Certifying the spin gap of a 2×4 ladder in the Hubbard model

The eight sites have one orbital each, and the 10 bonds are 1–2–3–4, 5–6–7–8, 1–5, 2–6, 3–7 and 4–8. The Hamiltonian is H = −t Σ hᵢⱼ + Σ εᵢnᵢ + U Σ nᵢ↑nᵢ↓, where hᵢⱼ = Σσ (c†ᵢσ cⱼσ + h.c.) hops along a bond. Here t = 1 and U = 3, so energies are in units of t. The site energy εᵢ is 1 on sites 1, 4, 5 and 8, and 0 elsewhere.

For six electrons in this finite lattice model, E(S) is the lowest energy with total spin S. Which spin lies lowest, and by how much?

Bounds are rounded outwards (lower ones down, upper ones up). Gaps and percentages come from the rounded numbers.

The one-electron levels are −2.414, −1, −0.414, 0.414, 1 (twice), 2.414 and 3, so six free electrons close a shell below a gap of 0.828. Site by site, the frontier orbitals are (0.19, 0.46, 0.46, 0.19, −0.19, −0.46, −0.46, −0.19) at −0.414 and (0.46, −0.19, −0.19, 0.46, 0.46, −0.19, −0.19, 0.46) at 0.414.

S | multiplets | free electrons | E(S) ≤ (numerical eigenvector)
0 | 1,176 | −7.66 | −4.706
1 | 1,512 | −6.83 | −4.390
2 | 420 | −4.83 | −3.239
3 | 28 | −1.41 | −1.414

The trial states suggest Δ = E(1) − E(0) ≈ 0.316, but a positive lower bound on Δ needs a lower bound on E(1) above −4.706. We minimize ⟨H⟩ over moments for which ⟨A†B⟩ is a positive semidefinite matrix, and verify the dual solution in interval arithmetic. The sector enters as ⟨A†Z⟩ = 0 for Z = Σnᵢ − 6 and the total Sᶻ − S and S⁺, which annihilate a multiplet's top state. Moments are averaged over the four permutations of the sites that preserve H. Rung 0 draws A and B from 1, cᵢσ, nᵢ, nᵢ↑nᵢ↓, cᵢ↑cᵢ↓ and the spins Sᵢ, and each later rung adds a family, all together with adjoints, spin-rotated images and i ↔ j.

rung | added | moments | seconds | E(0) ≥ | E(1) ≥ | Δ ≥ | Δ ≤
0 | – | 68 and 118 | 0.1 | −7.561 | −6.829 | −2.123 | 3.171
1 | nᵢ↓cᵢ↑ on the 8 sites | 92 and 166 | 0.1 | −5.445 | −5.077 | −0.371 | 1.055
2 | Sᶻᵢcⱼ↑ + S⁻ᵢcⱼ↓ on the 10 bonds | 199 and 392 | 0.4 | −5.030 | −4.745 | −0.039 | 0.640
3 | Sᶻᵢcₖ↑ + S⁻ᵢcₖ↓ on the 10 pairs i, k two bonds apart | 364 and 773 | 1.6 | −4.903 | −4.638 | 0.068 | 0.513
4 | c†ᵢσ cⱼσ′ and cᵢσ cⱼσ′ on the 10 bonds | 471 and 1040 | 1.5 | −4.897 | −4.624 | 0.082 | 0.507
5 | nᵢcⱼ↑ on the 10 bonds | 668 and 1455 | 3.4 | −4.864 | −4.587 | 0.119 | 0.474
6 | c†ⱼ↓cᵢ↑cᵢ↓ on the 10 bonds | 925 and 1982 | 7.4 | −4.828 | −4.543 | 0.163 | 0.438

Rung 3 is the first to prove Δ > 0, and the last bracket is 87% as wide as the expected gap. For the other spins, rung 1 without the condition on S⁺ gives E(S) ≥ −3.800 for all S ≥ 2. So the ground state is a singlet, and these bounds put every other spin at least 0.163 higher. Here the sectors are small enough for verified Cholesky factorizations of H − E. With the numerical eigenvectors they give −4.7062 ≤ E(0) ≤ −4.7061 and −4.3906 ≤ E(1) ≤ −4.3905, so 0.3155 ≤ Δ ≤ 0.3157. The differences of each rung's two lower bounds, 0.368, 0.285, 0.265, 0.273, 0.277 and 0.285 from rung 1 on, are only estimates. At rung 6, a rotation-invariant mixture with only ⟨S²⟩ ≥ 2 has 925 moments and gives E(1) ≥ −4.822, a loss of 0.279. Keeping Sᶻ = 1 but dropping the condition on S⁺ gives −4.544, a loss of 0.001.

Some uncertified moments at rung 6, beside the symmetry-averaged trial states', are:

moment | S = 0, optimum | S = 0, trial | S = 1, optimum | S = 1, trial
⟨Sᶻ₁⟩ | 0.000 | 0.000 | 0.129 | 0.121
⟨Sᶻ₂⟩ | 0.000 | 0.000 | 0.121 | 0.129
⟨h₁₂⟩ | 1.091 | 1.181 | 0.835 | 0.818
⟨h₁₅⟩ | 0.764 | 0.679 | 0.958 | 1.027
⟨h₂₃⟩ | 1.049 | 1.091 | 0.886 | 0.858
⟨h₂₆⟩ | 0.455 | 0.343 | 0.777 | 0.831
electrons per orbital at −1.000 | 1.805 | 1.831 | 1.764 | 1.863
electrons per orbital at −0.414 | 1.645 | 1.829 | 1.086 | 0.995
electrons per orbital at 0.414 | 0.344 | 0.128 | 0.917 | 0.981
electrons per orbital at 1.000 | 0.105 | 0.103 | 0.121 | 0.076

For other values of U the first rungs give these lower bounds on Δ.

U | E(0) ≤ | E(1) ≤ | difference | rung 1 | rung 2 | rung 3 | rung 4 | rung 5 | rung 6
−8 | −25.750 | −19.763 | 5.987 | 4.665 | 4.943 | 5.090 | 5.208 | 5.401 | 5.613
−2 | −10.960 | −9.296 | 1.664 | 1.199 | 1.288 | 1.346 | 1.383 | 1.470 | 1.551
1 | −6.421 | −5.852 | 0.569 | 0.431 | 0.491 | 0.522 | 0.529 | 0.540 | 0.551
2 | −5.450 | −5.043 | 0.407 | 0.001 | 0.189 | 0.265 | 0.277 | 0.301 | 0.332
4 | −4.139 | −3.873 | 0.266 | −0.668 | −0.205 | −0.078 | −0.064 | −0.014 | 0.034
8 | −2.886 | −2.695 | 0.191 | −1.311 | −0.540 | −0.379 | −0.361 | −0.274 | −0.227
16 | −2.045 | −1.930 | 0.115 | −1.702 | −0.757 | −0.567 | −0.551 | −0.445 | −0.389